Order of two Bloch levels at T in an orthorhombic lattice with space group Pcca

A particle in the infinite continuum has H = −∇² + V, with

V = −0.4 C₁ + 0.6 C₂ − 0.5 C₃
C₁ = cos y
C₂ = cos x sin y sin z
C₃ = sin x sin 2z

The coordinates are the phases bᵢ·r of the cell's reciprocal basis, so ∇² = ∂x² + 1.5∂y² + 0.5∂z², with energies in units of ħ²b₁²/2m. Reciprocal vectors G = (h, j, l) have integer entries, and |G|² = h² + 1.5j² + 0.5l².

At Bloch vector k = (0, 1/2, 1/2), sector A is even under (x, y, z) → (x + π, y, −z), and odd under (−x, −y, −z). Sector B is odd under (−x, y, −z + π) and (x + π, −y, −z + π). Bound their lowest levels, E_A and E_B, and Δ = E_B − E_A.

Bounds are rounded outwards (lower ones down, upper ones up), and each term in a sum's upper bound is rounded up. Percentages, and bounds on Δ for this V, come from the printed numbers.

Term by term V ≥ −(0.4×1 + 0.6×1 + 0.5×1) = −1.5, and subdividing the cell proves V ≥ v = −0.901.

Sector A has symmetrized waves of kinetic energy 0.5, 1.5, 1.5, …, of which twelve are needed.

function | kinetic energy t | mean square
f₁ = sin(y/2) cos(z/2) | 0.5 | 1/4
f₂ = cos(x + y/2) sin(z/2) | 1.5 | 1/4
f₃ = cos(x − y/2) sin(z/2) | 1.5 | 1/4
f₄ = cos(x + y/2) sin(3z/2) | 2.5 | 1/4
f₅ = cos(x − y/2) sin(3z/2) | 2.5 | 1/4
f₆ = sin(3y/2) cos(z/2) | 3.5 | 1/4
f₇ = cos(x + 3y/2) sin(z/2) | 4.5 | 1/4
f₈ = cos(x + y/2) sin(5z/2) | 4.5 | 1/4
f₉ = cos(x − y/2) sin(5z/2) | 4.5 | 1/4
f₁₀ = cos(x − 3y/2) sin(z/2) | 4.5 | 1/4
f₁₁ = cos(x + 3y/2) sin(3z/2) | 5.5 | 1/4
f₁₂ = cos(x − 3y/2) sin(3z/2) | 5.5 | 1/4

C₁f₁ = −(1/2) f₁ + (1/2) f₆
C₂f₁ = (1/8) f₂ + (1/8) f₃ + (1/8) f₄ + (1/8) f₅ − (1/8) f₇ − (1/8) f₁₀ − (1/8) f₁₁ − (1/8) f₁₂
C₃f₁ = −(1/4) f₄ + (1/4) f₅ − (1/4) f₈ + (1/4) f₉
Vf₁ = 0.2 f₁ + 0.075 f₂ + 0.075 f₃ + 0.2 f₄ − 0.05 f₅ − 0.2 f₆ − 0.075 f₇ + 0.125 f₈ − 0.125 f₉ − 0.075 f₁₀ − 0.075 f₁₁ − 0.075 f₁₂

So f₁ has energy θ = 0.5 + 0.2 = 0.7, and squared couplings (after normalization) w₂ = 0.075² = 0.005625, w₃ = 0.075² = 0.005625, w₄ = 0.2² = 0.04, w₅ = 0.05² = 0.0025, w₆ = 0.2² = 0.04, w₇ = 0.075² = 0.005625, w₈ = 0.125² = 0.015625, w₉ = 0.125² = 0.015625, w₁₀ = 0.075² = 0.005625, w₁₁ = 0.075² = 0.005625 and w₁₂ = 0.075² = 0.005625. Orthogonal to f₁, H ≥ t + v ≥ 1.5 − 0.901 = 0.599. By the Schur complement, any E below 0.599 with Σ w/(t + v − E) ≤ θ − E is a lower bound. At E = 0.5 the sum is 0.01125/0.099 + 0.0425/1.099 + 0.04/2.099 + 0.0425/3.099 + 0.01125/4.099 ≤ 0.114 + 0.039 + 0.020 + 0.014 + 0.003 = 0.190, and θ − E = 0.2, so E_A ≥ 0.5. Temple's inequality gives nothing from f₁, since 0.599, the bound on the sector's second level, doesn't exceed θ. V averages 0 in f₄, so f₁ + u f₄ has energy (0.7 + 0.4 u + 2.5 u²)/(1 + u²), and u = −0.11 gives E_A ≤ 0.68.

Sector B starts at t = 0.5, 1.5, 1.5, …, of which twelve are needed.

function | t | mean square
g₁ = cos(y/2) cos(z/2) − cos(y/2) sin(z/2) | 0.5 | 1/2
g₂ = sin(x + y/2) sin(z/2) + sin(x − y/2) cos(z/2) | 1.5 | 1/2
g₃ = sin(x + y/2) cos(z/2) + sin(x − y/2) sin(z/2) | 1.5 | 1/2
g₄ = sin(x + y/2) sin(3z/2) − sin(x − y/2) cos(3z/2) | 2.5 | 1/2
g₅ = sin(x + y/2) cos(3z/2) − sin(x − y/2) sin(3z/2) | 2.5 | 1/2
g₆ = cos(3y/2) cos(z/2) − cos(3y/2) sin(z/2) | 3.5 | 1/2
g₇ = sin(x + 3y/2) sin(z/2) + sin(x − 3y/2) cos(z/2) | 4.5 | 1/2
g₈ = sin(x + 3y/2) cos(z/2) + sin(x − 3y/2) sin(z/2) | 4.5 | 1/2
g₉ = sin(x + y/2) sin(5z/2) + sin(x − y/2) cos(5z/2) | 4.5 | 1/2
g₁₀ = sin(x + y/2) cos(5z/2) + sin(x − y/2) sin(5z/2) | 4.5 | 1/2
g₁₁ = sin(x + 3y/2) sin(3z/2) − sin(x − 3y/2) cos(3z/2) | 5.5 | 1/2
g₁₂ = sin(x + 3y/2) cos(3z/2) − sin(x − 3y/2) sin(3z/2) | 5.5 | 1/2

C₁g₁ = (1/2) g₁ + (1/2) g₆
C₂g₁ = (1/8) g₂ − (1/8) g₃ + (1/8) g₄ + (1/8) g₅ + (1/8) g₇ − (1/8) g₈ + (1/8) g₁₁ + (1/8) g₁₂
C₃g₁ = (1/4) g₄ − (1/4) g₅ + (1/4) g₉ + (1/4) g₁₀
Vg₁ = −0.2 g₁ + 0.075 g₂ − 0.075 g₃ − 0.05 g₄ + 0.2 g₅ − 0.2 g₆ + 0.075 g₇ − 0.075 g₈ − 0.125 g₉ − 0.125 g₁₀ + 0.075 g₁₁ + 0.075 g₁₂

Here θ = 0.5 − 0.2 = 0.3, and w₂ = 0.075² = 0.005625, w₃ = 0.075² = 0.005625, w₄ = 0.05² = 0.0025, w₅ = 0.2² = 0.04, w₆ = 0.2² = 0.04, w₇ = 0.075² = 0.005625, w₈ = 0.075² = 0.005625, w₉ = 0.125² = 0.015625, w₁₀ = 0.125² = 0.015625, w₁₁ = 0.075² = 0.005625 and w₁₂ = 0.075² = 0.005625. E must stay below 1.5 − 0.901 = 0.599. At E = 0.208 the sum is 0.01125/0.391 + 0.0425/1.391 + 0.04/2.391 + 0.0425/3.391 + 0.01125/4.391 ≤ 0.0288 + 0.0306 + 0.0168 + 0.0126 + 0.0026 = 0.0914, and θ − E = 0.092, so E_B ≥ 0.208. Temple's inequality, with variance Σw = 0.1475, gives 0.3 − 0.1475/0.299 ≥ −0.194. V averages 0 in g₅, so g₁ + u g₅ has energy (0.3 + 0.4 u + 2.5 u²)/(1 + u²), and u = −0.09 gives E_B ≤ 0.282.

So far −0.472 ≤ Δ ≤ −0.218, which already puts B lower. Now let P project on a sector's n functions of least kinetic energy, listed above or not. Ritz's upper bound ignores the rest. Schur's lower bound keeps the couplings to them, but lowers V to −0.901 among them. Aronszajn's lowers W = V + 0.901 ≥ 0 to WP(PWP)⁻¹PW, and also bounds the second level, which Temple's inequality needs.

sector | n | Ritz (upper) | Schur | Aronszajn | Temple | (upper − best lower)/splitting | time
A | 1 | 0.70 | 0.50 | 0.51 | no bound | 49% | 3 ms
A | 4 | 0.682 | 0.601 | 0.607 | 0.439 | 20% | 4 ms
A | 15 | 0.6341 | 0.6310 | 0.6311 | 0.6133 | 0.78% | 5 ms
A | 35 | 0.631642 | 0.631556 | 0.631558 | 0.630369 | 0.022% | 9 ms
A | 77 | 0.63156473 | 0.63156443 | 0.63156443 | 0.63155721 | 7.8×10⁻⁵% | 17 ms
B | 1 | 0.300 | 0.208 | 0.218 | −0.194 | 21% | 4 ms
B | 4 | 0.292 | 0.229 | 0.234 | 0.118 | 15% | 4 ms
B | 15 | 0.2503 | 0.2468 | 0.2469 | 0.2316 | 0.89% | 5 ms
B | 35 | 0.247453 | 0.247380 | 0.247381 | 0.246601 | 0.019% | 12 ms
B | 77 | 0.24738651 | 0.24738620 | 0.24738620 | 0.24738074 | 8.1×10⁻⁵% | 16 ms

Hence −0.38417853 ≤ Δ ≤ −0.38417792, and B is lower. Among all the levels at this k (uncertified), E_A is shared by bands 3 and 4 and E_B is shared by bands 1 and 2.

First-order perturbation theory gives Δ = −0.4. Second order gives 0.7 − 0.01125/1 − 0.0425/2 − 0.04/3 − 0.0425/4 − 0.01125/5 ≈ 0.6413 for A, which is provably too high, by about 2.5% of |Δ|. For B it gives 0.3 − 0.01125/1 − 0.0425/2 − 0.04/3 − 0.0425/4 − 0.01125/5 ≈ 0.2413, which is provably too low, by about 1.6% of |Δ|.

By Hellmann–Feynman, ⟨C⟩ is a level's slope in that term's amplitude. The means in the converged states are uncertified, and the last column is proved.

term | mean in f₁ | in state A | in g₁ | in state B | Δ without the term
C₁ | −1/2 | −0.39 | 1/2 | 0.55 | [−0.000001, 0.000001]
C₂ | 0 | −0.10 | 0 | −0.06 | [−0.399, −0.398]
C₃ | 0 | 0.09 | 0 | 0.09 | [−0.384, −0.383]